Certified correlations of a spin-½ Heisenberg strip with four sites, one triangle and one pentagon per cell

Each cell n ∈ ℤ has spins aₙ, bₙ, cₙ and dₙ of length ½ (ħ = 1), and

H = Σₙ [aₙ·bₙ + aₙ·cₙ + cₙ·aₙ₊₁ + aₙ·aₙ₊₁ + bₙ·dₙ + dₙ·bₙ₊₁].

Bound the mean of O = bₙ·cₙ, averaged over n, in every ground state, and then other correlations.

Bounds, including those on probabilities, are rounded outwards (lower ones down, upper ones up). Widths and probabilities come from the printed bounds.

The spectrum of O runs from −0.75 to 0.25. A matrix-product state of bond dimension χ = 48 has energy at most U = −1.815 per cell. A ground state of H is a trial state for H + tΣₙO, so if that operator's energy is at least L(t), then t⟨O⟩ ≥ L(t) − U.

For t = 1, that operator is the sum of the translates of

K = a₂·b₂ + a₂·c₂ + c₂·a₃ + a₂·a₃ + b₂·d₂ + d₁·b₂ + b₂·c₂.

The sectors of K begin at −1.75 for total spin 0, −2.180 for 1, −0.868 for 2 and 1.75 for 3. The lowest is a root of 64λ³ + 80λ² − 132λ − 5. So ⟨O⟩ ≥ (−2.180 + 1.815)/1 ≥ −0.365.

Averaged over translations, any state's density matrix on the consecutive sites c₁, d₁, a₂, b₂, c₂, d₂, a₃, b₃, c₃, d₃, a₄ (written c₁…a₄) has equal marginals on its first and last seven spins. Minimizing the energy over all such matrices, at round values of t picked with hindsight from the optimization below, gives:

t | L(t) | ⟨O⟩
−5 | −2.997 | ≤ 0.237
−2 | −2.276 | ≤ 0.231
−1 | −2.048 | ≤ 0.233
0.2 | −1.8109 | ≥ 0.020
0.5 | −1.784 | ≥ 0.062
1 | −1.846 | ≥ −0.031

With t optimized for each side, and shown rounded, the interval closes as follows. Each row rests on separate certificates, which are not printed. Widths are fractions of the operator's spectral range.

best cluster tried of each length, by L(0) | L(0) | best t (lower, upper) | ⟨O⟩ | width | time
d₁…a₃ | −1.943 | 0.52, −6.3 | −0.157 to 0.246 | 40% | 0.08 s
c₁…a₃ | −1.914 | 0.526, −6.3 | −0.128 to 0.246 | 37% | 0.1 s
a₁…d₂ | −1.905 | 0.51, −5.7 | −0.126 to 0.245 | 37% | 0.2 s
d₁…d₃ | −1.869 | 0.443, −2.9 | −0.035 to 0.237 | 27% | 0.3 s
d₁…a₄ | −1.851 | 0.47, −1.8 | 0.040 to 0.232 | 19% | 0.8 s
c₁…a₄ | −1.843 | 0.429, −1.6 | 0.065 to 0.231 | 17% | 2 s

Without any U, c₁…a₄ allows −0.75 to 0.25; with U = −1.053 (χ = 1), −0.646 to 0.25; with U = −1.471 (χ = 2), −0.375 to 0.25; with U = −1.766 (χ = 4), −0.025 to 0.246; with U = −1.804 (χ = 8), 0.041 to 0.236.

The same method bounds other means. The last two columns, from the density matrix that gives L(0) and from the trial state, are uncertified.

operator | spectral range | proved on c₁…a₄ | width | at L(0) | trial state
aₙ·bₙ | 1 | −0.436 to −0.187 | 25% | −0.319 | −0.344
aₙ·cₙ | 1 | −0.677 to −0.055 | 62% | −0.406 | −0.388
aₙ·aₙ₊₁ | 1 | −0.037 to 0.194 | 23% | 0.120 | 0.094
bₙ·dₙ | 1 | −0.563 to −0.254 | 31% | −0.416 | −0.395
bₙ·cₙ | 1 | 0.065 to 0.231 | 17% | 0.175 | 0.180
cₙ·dₙ | 1 | −0.364 to −0.082 | 28% | −0.229 | −0.265
dₙ·aₙ₊₁ | 1 | 0.075 to 0.221 | 15% | 0.169 | 0.172
bₙ·aₙ₊₁ | 1 | −0.208 to −0.008 | 20% | −0.108 | −0.100
dₙ·cₙ₊₁ | 1 | −0.307 to −0.037 | 27% | −0.189 | −0.160

These averages over n have consequences. The spins bₙ and dₙ are entangled for at least some n, as −0.254 < −0.25, the limit for separable states, and form a singlet with mean probability 50.4 to 81.3%. The sign of ⟨aₙ·aₙ₊₁⟩ stays open.